A ground-state mean from energy bounds: the cluster model in a field on an open chain of three sites

Each site has a spin ½ with Pauli matrices X, Y, Z, and a string is a product of these. Enclose ⟨O⟩ in any ground state, for
  (a) H = −2X₁Z₂ − 2Z₁X₂Z₃ − 2Z₂X₃ − Y₁ − Y₂ − Y₃
    O = Y₃
  (b) H = −2X₁Z₂ − 2Z₁X₂Z₃ − 2Z₂X₃ − Y₁ − Y₂ − Y₃
    O = X₁Z₂
  (c) H = −X₁Z₂ − Z₁X₂Z₃ − Z₂X₃ − 3Y₁ − 3Y₂ − Y₃
    O = Z₂X₃

Bounds are rounded outwards (lower ones down, upper ones up). Percentages come from the rounded numbers as printed.

(a) For an upper bound, take the state (unnormalized, with Z = 1 on ↑):
  5|↑↑↑⟩ + (4 + 2i)|↑↑↓⟩ + (4 + 3i)|↑↓↑⟩ + (−5 − i)|↑↓↓⟩ + (4 + 2i)|↓↑↑⟩ + (3 + 2i)|↓↑↓⟩ + (−5 − i)|↓↓↑⟩ + 4|↓↓↓⟩ on sites 1, 2 and 3, with ⟨Y₁⟩ = ⟨Y₃⟩ = 6/19, ⟨Y₂⟩ = 2/9, ⟨X₁Z₂⟩ = ⟨Z₂X₃⟩ = 158/171, ⟨Z₁X₂Z₃⟩ = 8/9
This gives ⟨H⟩ = −2·(158/171) − 2·(8/9) − 2·(158/171) − 6/19 − 2/9 − 6/19 = −1082/171 ≤ −6.3274.

If K = H + λO has ⟨K⟩ ≥ L in every state, then in a ground state λ⟨O⟩ is at least L minus the trial energy.

For λ = 1, K = −2X₁Z₂ − 2Z₁X₂Z₃ − 2Z₂X₃ − Y₁ − Y₂. On any set of mutually anticommuting strings P, Σ⟨P⟩² ≤ 1, because the operator Σ⟨P⟩P has the mean Σ⟨P⟩² and squares to that same number. These inequalities can be added with weights. The weighted sets
  2 × {X₁Z₂, Y₁}
  2 × {Z₂X₃, Y₂}
  1 × {Z₁X₂Z₃, Y₁}
  1 × {Z₁X₂Z₃, Y₂}
add up to 2⟨X₁Z₂⟩² + 2⟨Z₁X₂Z₃⟩² + 2⟨Z₂X₃⟩² + 3⟨Y₁⟩² + 3⟨Y₂⟩² ≤ 6. By Cauchy–Schwarz, with each squared coupling divided by its coefficient in that sum,
  ⟨K⟩² ≤ 6·(4/2 + 4/2 + 4/2 + 1/3 + 1/3) = 40,
so ⟨O⟩ ≥ (−√40 + 6.3274) ≥ 0.002.

For λ = −3, K = −2X₁Z₂ − 2Z₁X₂Z₃ − 2Z₂X₃ − Y₁ − Y₂ − 4Y₃. The weighted sets
  1 × {X₁Z₂, Y₁}
  1 × {X₁Z₂, Y₂}
  2 × {Z₂X₃, Y₃}
  2 × {Z₁X₂Z₃, Y₃}
add up to 2⟨X₁Z₂⟩² + 2⟨Z₁X₂Z₃⟩² + 2⟨Z₂X₃⟩² + ⟨Y₁⟩² + ⟨Y₂⟩² + 4⟨Y₃⟩² ≤ 6. By Cauchy–Schwarz,
  ⟨K⟩² ≤ 6·(4/2 + 4/2 + 4/2 + 1 + 1 + 16/4) = 72,
so ⟨O⟩ ≤ (√72 − 6.3274)/3 ≤ 0.720.

Hence 0.002 ≤ ⟨O⟩ ≤ 0.720, which is 36% of [−1, 1]. Numerically (uncertified) ⟨O⟩ ≈ 0.272.

(b) For an upper bound, take the state:
  5|↑↑↑⟩ + (4 + 2i)|↑↑↓⟩ + (4 + 3i)|↑↓↑⟩ + (−5 − i)|↑↓↓⟩ + (4 + 2i)|↓↑↑⟩ + (3 + 2i)|↓↑↓⟩ + (−5 − i)|↓↓↑⟩ + 4|↓↓↓⟩ on sites 1, 2 and 3, with ⟨Y₁⟩ = ⟨Y₃⟩ = 6/19, ⟨Y₂⟩ = 2/9, ⟨X₁Z₂⟩ = ⟨Z₂X₃⟩ = 158/171, ⟨Z₁X₂Z₃⟩ = 8/9
This gives ⟨H⟩ = −2·(158/171) − 2·(8/9) − 2·(158/171) − 6/19 − 2/9 − 6/19 = −1082/171 ≤ −6.3274.

For λ = 2, K = −2Z₁X₂Z₃ − 2Z₂X₃ − Y₁ − Y₂ − Y₃. The weighted sets
  2 × {Z₂X₃, Y₂}
  2 × {Z₁X₂Z₃, Y₁}
  1 × {Z₂X₃, Y₃}
  1 × {Z₁X₂Z₃, Y₃}
add up to 3⟨Z₁X₂Z₃⟩² + 3⟨Z₂X₃⟩² + 2⟨Y₁⟩² + 2⟨Y₂⟩² + 2⟨Y₃⟩² ≤ 6. By Cauchy–Schwarz,
  ⟨K⟩² ≤ 6·(4/3 + 4/3 + 1/2 + 1/2 + 1/2) = 25,
so ⟨O⟩ ≥ (−√25 + 6.3274)/2 ≥ 0.663.

From above we keep the trivial ⟨O⟩ ≤ 1.

Hence 0.663 ≤ ⟨O⟩ ≤ 1.000, which is 17% of [−1, 1]. Numerically ⟨O⟩ ≈ 0.943.

(c) For an upper bound, take the state:
  7|↑↑↑⟩ + (2 + 6i)|↑↑↓⟩ + (3 + 6i)|↑↓↑⟩ + (−6 + i)|↑↓↓⟩ + (2 + 6i)|↓↑↑⟩ + (−5 + 2i)|↓↑↓⟩ + (−7 + i)|↓↓↑⟩ − 5i|↓↓↓⟩ on sites 1, 2 and 3, with ⟨Y₁⟩ = 302/315, ⟨Y₂⟩ = 298/315, ⟨Y₃⟩ = 20/21, ⟨X₁Z₂⟩ = 8/35, ⟨Z₂X₃⟩ = 22/105, ⟨Z₁X₂Z₃⟩ = 10/63
This gives ⟨H⟩ = −8/35 − 10/63 − 22/105 − 3·(302/315) − 3·(298/315) − 20/21 = −2288/315 ≤ −7.2634.

For λ = 1, K = −X₁Z₂ − Z₁X₂Z₃ − 3Y₁ − 3Y₂ − Y₃. The weighted sets
  3 × {X₁Z₂, Y₁}
  3 × {Z₁X₂Z₃, Y₂}
  1 × {Z₁X₂Z₃, Y₃}
add up to 3⟨X₁Z₂⟩² + 4⟨Z₁X₂Z₃⟩² + 3⟨Y₁⟩² + 3⟨Y₂⟩² + ⟨Y₃⟩² ≤ 7. By Cauchy–Schwarz,
  ⟨K⟩² ≤ 7·(1/3 + 1/4 + 9/3 + 9/3 + 1) = 637/12,
so ⟨O⟩ ≥ (−√(637/12) + 7.2634) ≥ −0.023.

For λ = −3, K = −X₁Z₂ − Z₁X₂Z₃ − 4Z₂X₃ − 3Y₁ − 3Y₂ − Y₃. The weighted sets
  4 × {X₁Z₂, Y₁}
  9 × {Z₂X₃, Y₂}
  4 × {Z₁X₂Z₃, Y₁}
  3 × {Z₂X₃, Y₃}
add up to 4⟨X₁Z₂⟩² + 4⟨Z₁X₂Z₃⟩² + 12⟨Z₂X₃⟩² + 8⟨Y₁⟩² + 9⟨Y₂⟩² + 3⟨Y₃⟩² ≤ 20. By Cauchy–Schwarz,
  ⟨K⟩² ≤ 20·(1/4 + 1/4 + 16/12 + 9/8 + 9/9 + 1/3) = 515/6,
so ⟨O⟩ ≤ (√(515/6) − 7.2634)/3 ≤ 0.668.

Hence −0.023 ≤ ⟨O⟩ ≤ 0.668, which is 35% of [−1, 1]. Numerically ⟨O⟩ ≈ 0.261.